Ground state of a quantum tree with four Dirichlet ends

The wires are FI, GH, DO of length 2; AD, CE, DF, FG, CO, FO of length 3; AB, AC, GO of length 6. On each, the Hamiltonian is −d²/dx². At an end marked O, ψ = 0. At the vertices A to I, ψ is continuous and its outgoing slopes add up to zero. Bound the lowest level λ₁.

Bounds are rounded outwards (lower ones down, upper ones up), and the tabulated energies are rounded up. Gaps come from the printed bounds.

The total length is 42, and cutting AB, CE, FI or GH would isolate a part from O, so rearrangement onto an interval with one free end gives λ₁ ≥ π²/7056 ≥ 0.00139.

The torsion function w solves −w″ = 1. Its vertex values, named after the vertices, obey Σ(own − neighbour's)/ℓ = Σℓ/2, summed over a vertex's wires, of lengths ℓ:

4A − B − C − 2D = 45
−A + B = 18
−A + 5C − 2E = 36
−2A + 7D − 2F = 24
−2C + 2E = 9
−2D + 9F − 2G − 3I = 33
−2F + 6G − 3H = 33
−G + H = 2
−F + I = 2

So (A, B, C, D, E, F, G, H, I) = (1224, 1692, 798, 618, 915, 627, 756, 808, 679)/26.

wire | ℓ | w, with x from the first end | maximum | ∫w | ∫w²
AB | 6 | 612/13 + 6x − x²/2 | 846/13 at B | 4608/13 | 21113.3
AC | 6 | 612/13 + 7x/26 − x²/2 | 47.11 at x = 7/26 | 3267/13 | 10671.0
AD | 3 | 612/13 − 163x/26 − x²/2 | 612/13 at A | 108.52 | 4061.6
CE | 3 | 399/13 + 3x − x²/2 | 915/26 at E | 1314/13 | 3410.9
DF | 3 | 309/13 + 21x/13 − x²/2 | 25.07 at x = 21/13 | 963/13 | 1829.5
FG | 3 | 627/26 + 41x/13 − x²/2 | 378/13 at G | 2133/26 | 2249.9
FI | 2 | 627/26 + 2x − x²/2 | 679/26 at I | 1985/39 | 1296.0
GH | 2 | 378/13 + 2x − x²/2 | 404/13 at H | 2372/39 | 1850.3
CO | 3 | 399/13 − 227x/26 − x²/2 | 399/13 at C | 48.29 | 1013.1
DO | 2 | 309/13 − 283x/26 − x²/2 | 309/13 at D | 953/39 | 392.8
FO | 3 | 627/26 − 85x/13 − x²/2 | 627/26 at F | 999/26 | 637.8
GO | 6 | 378/13 − 24x/13 − x²/2 | 378/13 at G | 1368/13 | 2279.1

For a positive function, the least value of −w″/w is a lower bound (Barta), so λ₁ ≥ 1/max w ≥ 0.01536. As a trial state, w gives λ₁ ≤ ∫w/∫w² ≈ 1299.58/50805.3, at most 0.02558.

A bound on λ₂ comes from the trace of the Green function. Between vertices it is the inverse R of the conductance matrix, and 130R has the lower triangle

A: 387
B: 387 1167
C: 129 129 303
D: 126 126 42 168
E: 129 129 303 42 693
F: 54 54 18 72 18 198
G: 36 36 12 48 12 132 348
H: 36 36 12 48 12 132 348 608
I: 54 54 18 72 18 198 132 132 458

Setting ψ = 0 at all vertices lowers no level, and reduces Σ1/λₙ by T = Σℓ(Rᵤᵤ + Rᵤᵥ + Rᵥᵥ)/3 = (11646 + 4914 + 2043 + 3897 + 1314 + 2034 + 1708 + 2608 + 909 + 336 + 594 + 2088)/390 = 34091/390. It leaves the lowest levels π²/36 and π²/36. So 1/λ₁ ≤ T + 36/π², or λ₁ ≥ 0.01098, and 1/λ₂ ≤ T + 72/π² − 1/0.02558, or λ₂ ≥ 0.0179. That fails to clear 0.02558.

Grounding one more vertex (ψ = 0 there) gives a lowest level of at most λ₂. The new torsion function peaks at 1148/43 for A, 29.07 for B, 52.01 for C, 189/4 for D, 58.53 for E, 117/2 for F, 1800/29 for G, 2403/38 for H and 62.00 for I. With A grounded it has B = 18, C = 15, D = 363/43, E = 39/2, F = 1509/86, G = 1062/43, H = 1148/43, I = 1681/86 and peaks at H, so Barta gives λ₂ ≥ 0.0374.

The energy of w is 1299.58/50805.3 ≈ 0.0255796, and its variance is 42/50805.3 − 0.0255796² ≈ 0.0001724. Temple's bound is 0.0255796 − 0.0001724/(0.0374 − 0.0255796), so λ₁ ≥ 0.01099, no better than Barta's 0.01536. Each further step solves −v″ = w and replaces w by v. The table gives its energy and variance, and Temple's bound both with λ₂ ≥ 0.0374 and with λ₂ ≥ 0.0522, which an exact count of levels proves.

step | upper | variance | lower, with 0.0374 | with 0.0522 | smaller gap/upper | time so far
1 | 0.02558 | 0.0001724 | 0.01099 | 0.01910 | 25% | <1 ms
2 | 0.02328216 | 1.57013×10⁻⁵ | 0.02216 | 0.02273 | 2.4% | 2 ms
3 | 0.022871 | 2.82×10⁻⁶ | 0.022676 | 0.022774 | 0.42% | 3 ms
4 | 0.0227953 | 5.2×10⁻⁷ | 0.022759 | 0.022777 | 0.080% | 5 ms